Squares of spin sums for a Heisenberg magnet on a strip of three triangles

Site i has spin sᵢ and spin vector Sᵢ (ħ = 1). Enclose the lowest eigenvalue E₀ of
  (a) H = 2S₁·S₂ + 2S₁·S₃ + 2S₂·S₃ + 2S₂·S₄ + 2S₃·S₄ + 2S₃·S₅ − S₄·S₅, with all spins 5/2
  (b) H = S₁·S₂ + S₁·S₃ + S₂·S₃ + S₂·S₄ + S₃·S₄ + S₃·S₅ + S₄·S₅, with all spins 5/2
  (c) H = 4S₁·S₂ + 2S₁·S₃ + 3S₂·S₃ + 3S₂·S₄ + 3S₃·S₄ + 2S₃·S₅ + 4S₄·S₅, with all spins 7/2

Bounds are rounded outwards (lower ones down, upper ones up). Percentages come from the rounded numbers as printed, and those for product states are rounded up.

(a) Each Sᵢ² is a number, so any diagonal may be added to the matrix of couplings. The diagonal (4, 2, 4, 5, 3) makes it positive semidefinite:
  2H + 4S₁² + 2S₂² + 4S₃² + 5S₄² + 3S₅² = (2S₁ + S₂ + S₃)² + (S₂ + S₃ + 2S₄)² + 2(S₃ + S₅)² + (S₄ − S₅)².
So E₀ ≥ −[4·(35/4) + 2·(35/4) + 4·(35/4) + 5·(35/4) + 3·(35/4)]/2 = −315/4 = −78.75. Not every square can vanish:
  (2S₁ + S₂ + S₃)² ≥ 5. With A = S₁ and B = S₂ + S₃ it equals 2(A + B)² + 2A² − B², which is least when A + B, A and B have the spins 3/2, 5/2 and 4.
  (S₂ + S₃ + 2S₄)² ≥ 5. With A = S₂ + S₃ and B = S₄ it equals 2(A + B)² − A² + 2B², which is least when the spins are 3/2, 4 and 5/2.
  (S₄ − S₅)² ≥ 5. With A = S₄ and B = S₅ it equals −(A + B)² + 2A² + 2B², which is least when the spins are 5, 5/2 and 5/2.
This adds [5 + 5 + 5]/2, and E₀ ≥ −285/4 = −71.25.

For an upper bound, take coherent spins in a plane, with sites 1 to 5 at 0°, 180°, 180°, 0°, 0°. Each bond gives its coupling times sᵢsⱼ times a cosine. Leaving out any zeros, ⟨H⟩ = (25/2)·(−1) + (25/2)·(−1) + 25/2 + (25/2)·(−1) + (25/2)·(−1) + (25/2)·(−1) − 25/4 = −225/4 = −56.25. For classical vectors of lengths sᵢ the same identity gives H ≥ −225/4, so this is a classical ground state.

To do better, take the state with
  S₁ + S₄ + S₅ (spin 15/2) and S₂ + S₃ (spin 5) coupled to spin 5/2 up, with scalar product −85/2 and ⟨S₁ᶻ⟩ = ⟨S₄ᶻ⟩ = ⟨S₅ᶻ⟩ = 85/42, ⟨S₂ᶻ⟩ = ⟨S₃ᶻ⟩ = −25/14
In a group of sites at its largest spin p, Sᵢ acts as sᵢ/p times the group's spin, and an inner bond gives sᵢsⱼ. The moments follow from a rule: if spins p and q are coupled to total spin S with Sᶻ = S, the first has the mean z component [S(S+1) + p(p+1) − q(q+1)]/(2S + 2). This gives ⟨H⟩ = 2·(−85/12) + 2·(−85/12) + 2·(25/4) + 2·(−85/12) + 2·(−85/12) + 2·(−85/12) − 25/4 = −775/12 ≤ −64.5833.

Hence −71.25 ≤ E₀ ≤ −64.5833, a gap of 10% of the trial energy's depth below the spectrum's mean (at 0). Numerically (uncertified) E₀ ≈ −65.7142, so the lower bound has 83% of the slack.

(b) The diagonal (1, 2, 2, 2, 1) makes the couplings positive semidefinite:
  2H + S₁² + 2S₂² + 2S₃² + 2S₄² + S₅² = (S₁ + S₂ + S₃)² + (S₂ + S₄)² + (S₃ + S₄ + S₅)².
So E₀ ≥ −[35/4 + 2·(35/4) + 2·(35/4) + 2·(35/4) + 35/4]/2 = −35. Also
  (S₁ + S₂ + S₃)² ≥ 3/4, as its spin is at least 1/2.
  (S₃ + S₄ + S₅)² ≥ 3/4, as its spin is at least 1/2.
This adds [3/4 + 3/4]/2, and E₀ ≥ −137/4 = −34.25.

For an upper bound, take coherent spins in a plane, with sites 1 to 5 at 0°, 150°, 210°, 330°, 90°. Then ⟨H⟩ = (25/4)·(−√3/2) + (25/4)·(−√3/2) + (25/4)·(1/2) + (25/4)·(−1) + (25/4)·(−1/2) + (25/4)·(−1/2) + (25/4)·(−1/2) = −25/2 − 25√3/4 ≤ −23.3253. For classical vectors the same identity gives H ≥ −25, so no product state is more than 7.2% deeper.

To do better, take the state with
  S₂ + S₅ (spin 5) and S₄ coupled to spin 5/2 up, with scalar product −15 and ⟨S₂ᶻ⟩ = ⟨S₅ᶻ⟩ = 15/7, ⟨S₄ᶻ⟩ = −25/14
  the singlet S₁·S₃ = −35/4
A bond between separate factors of the state gives ⟨Sᵢᶻ⟩⟨Sⱼᶻ⟩. This gives ⟨H⟩ = −35/4 − 15/2 − 15/2 = −95/4 = −23.75.

Hence −34.25 ≤ E₀ ≤ −23.75, a gap of 44% of the trial energy's depth below the spectrum's mean (at 0). Numerically E₀ ≈ −29.5726, so the upper bound has 55% of the slack.

(c) The diagonal (4, 7, 5/2, 7, 4) makes the couplings positive semidefinite:
  2H + 4S₁² + 7S₂² + (5/2)S₃² + 7S₄² + 4S₅² = (2S₁ + 2S₂ + S₃)² + (S₃ + 2S₄ + 2S₅)² + (1/2)(2S₂ + S₃ + 2S₄)² + (S₂ + S₄)².
So E₀ ≥ −[4·(63/4) + 7·(63/4) + (5/2)·(63/4) + 7·(63/4) + 4·(63/4)]/2 = −3087/16 = −192.9375. Also
  (2S₁ + 2S₂ + S₃)² ≥ 15/4. With A = S₁ + S₂ and B = S₃ it equals 2(A + B)² + 2A² − B², which is least when the spins are 3/2, 2 and 7/2.
  (S₃ + 2S₄ + 2S₅)² ≥ 15/4. With A = S₃ and B = S₄ + S₅ it equals 2(A + B)² − A² + 2B², which is least when the spins are 3/2, 7/2 and 2.
  (2S₂ + S₃ + 2S₄)² ≥ 15/4. With A = S₂ + S₄ and B = S₃ it equals 2(A + B)² + 2A² − B², which is least when the spins are 3/2, 2 and 7/2.
This adds [15/4 + 15/4 + (1/2)·(15/4)]/2, and E₀ ≥ −753/4 = −188.25.

For an upper bound, take coherent spins in a plane, with sites 1 to 5 at 0°, 210°, 90°, 0°, 210°. Then ⟨H⟩ = 49·(−√3/2) + (147/4)·(−1/2) + (147/4)·(−√3/2) + (49/2)·(−1/2) + 49·(−√3/2) = −245/8 − 539√3/8 ≤ −147.3219. For classical vectors the same identity gives H ≥ −2401/16, so no product state is more than 1.9% deeper.

To do better, take the state with
  S₂ + S₅ (spin 7) and S₁ + S₄ (spin 7) coupled to spin 0, with scalar product −56
  S₃ᶻ = 7/2
This gives ⟨H⟩ = 4·(−14) + 3·(−14) + 4·(−14) = −154.

Hence −188.25 ≤ E₀ ≤ −154, a gap of 22% of the trial energy's depth below the spectrum's mean (at 0). Numerically E₀ ≈ −173.6825, so the upper bound has 57% of the slack.